Completing the square for He₂H₃⁶⁺ as a trigonal bipyramid

Nuclei 1–3 (charge 1) are at height z = 0, 0.48 from the z axis, at azimuths 0°, 120° and 240°; nucleus 4 (charge 2) is at (0,0,0.96); nucleus 5 (charge 2) is at (0,0,−0.96). They are held fixed. An electron in ℝ³, at distances r₁, …, r₅ from them, has H = −½Δ − 1/r₁ − 1/r₂ − 1/r₃ − 2/r₄ − 2/r₅ in atomic units. We bound its ground energy E from below by an inequality that holds point by point.

Bounds are rounded outwards (lower ones down, upper ones up), and the proved floor on W also leaves a small margin. Gaps, and the percentages of them closed, come from the printed numbers.

For any real vector field F, ‖∇ψ + Fψ‖² ≥ 0 shows that E is at least the infimum of W = V + ½div F − ½|F|², V being H's potential. With unit vectors uᵢ pointing away from the nuclei, div uᵢ = 2/rᵢ. So F = u₁ + u₂ + u₃ + 2u₄ + 2u₅ cancels V exactly, but reaches |F| = 7 far away and proves only E ≥ −24.5.

The point group D₃h makes the sites within {1–3} and {4,5} equivalent. The distances are
site | to 1 | to 2 | to 3 | to 4 | to 5
1 | 0 | 0.831 | 0.831 | 1.07 | 1.07
4 | 1.07 | 1.07 | 1.07 | 0 | 1.92

Keep those cusps but let F = Σ fᵢuᵢ weaken with tᵢ = rᵢ/(rᵢ + 0.8). Then V + ½div F = Σ [(fᵢ − Zᵢ)/rᵢ + ½uᵢ·∇fᵢ], Zᵢ being the charges. Tuning the coefficients, and then searching among round ones nearby, gives
f₁ = 1 − 3t₁ − 1.8t₁² + 0.4t₁(t₂+t₃) + 2.7t₁(t₄+t₅),
f₄ = 2 − t₄ − 5.7t₄² + 1.4t₄(t₁+t₂+t₃) − 1.3t₄t₅,
and the others by symmetry. Far away every t is 1, so Σ fᵢ = 3×2.4 + 2×(−1.8) = 3.6 and W = −6.48. At some nearer points, in floating point, with W from the two rounded columns before it:
point | all tᵢ | all fᵢ | V + ½div F | ½F² | W
centroid | 0.38 0.38 0.38 0.55 0.55 | 0.84 0.84 0.84 0.23 0.23 | −7.068 | 0.000 | −7.068
midway 1–2 | 0.34 0.34 0.47 0.55 0.55 | 0.90 0.90 0.72 0.20 0.20 | −6.641 | 0.334 | −6.975
midway 1–4 | 0.40 0.50 0.50 0.40 0.65 | 0.80 0.65 0.65 1.13 −0.10 | −6.389 | 0.490 | −6.879
0.8 beyond 1, seen from the centroid | 0.50 0.66 0.66 0.67 0.67 | 1.12 0.91 0.91 −0.07 −0.07 | −2.730 | 3.817 | −6.547
0.8 beyond 4, seen from the centroid | 0.70 0.70 0.70 0.50 0.77 | 0.82 0.82 0.82 1.03 −0.42 | −2.417 | 4.451 | −6.868
At a nucleus W stays finite, but can depend on the direction of approach: −6.25 ± 0.47 at 1 and −5.40 ± 1.47 at 4. The lowest value that a search finds is −7.079, at the distances 0.50, 0.51, 0.50, 0.81, 1.1 from the nuclei. Points prove nothing between them, so interval arithmetic covers space, up to symmetry, with about 50000 boxes, and proves W ≥ −7.09 in all of them and beyond. Hence E ≥ −7.09.

W is concave in the coefficients, so tuning them is a convex problem. The proved floors below come from unrounded coefficients, tuned with a penalty on their size and a margin far away to spare boxes; the last column is the optimum without those, on sample points and uncertified. If ten million boxes give no proof, the penalty is raised, and the table counts only the last try. Gaps are measured from the top of −6.8964 ≤ E ≤ −6.8941, which 20 Sturmian shells give in 2.1 s.
terms in fᵢ | coefficients | E ≥ | gap/(−E) | boxes | time | optimum
tᵢ | 2 | −10.6 | 54% | 1000 | 0.3 s | −10.5
up to tᵢ² | 4 | −9.01 | 31% | 4000 | 0.3 s | −8.93
up to tᵢ⁴ | 8 | −7.88 | 14% | 200000 | 1.1 s | −7.84
up to tᵢ², tᵢtⱼ | 8 | −7.06 | 2.4% | 200000 | 1.9 s | −7.05
up to tᵢ³, tᵢtⱼ | 10 | −6.983 | 1.3% | 1000000 | 7.1 s | −6.981
up to tᵢ⁴, tᵢtⱼ, tᵢ²tⱼ, tᵢtⱼ² | 20 | −6.937 | 0.62% | 3000000 | 16 s | −6.919

From the optimum −8.93, two more powers of tᵢ close 54% of the gap, and the products tᵢtⱼ instead close 92%. Leaving out one product and its symmetric partners lowers the optimum −7.05 to −7.18 for t₁t₄ (1.07 apart), but widens the fourth row's optimal gap by under a fifth for t₁t₂ (0.831 apart) or t₄t₅ (1.92 apart).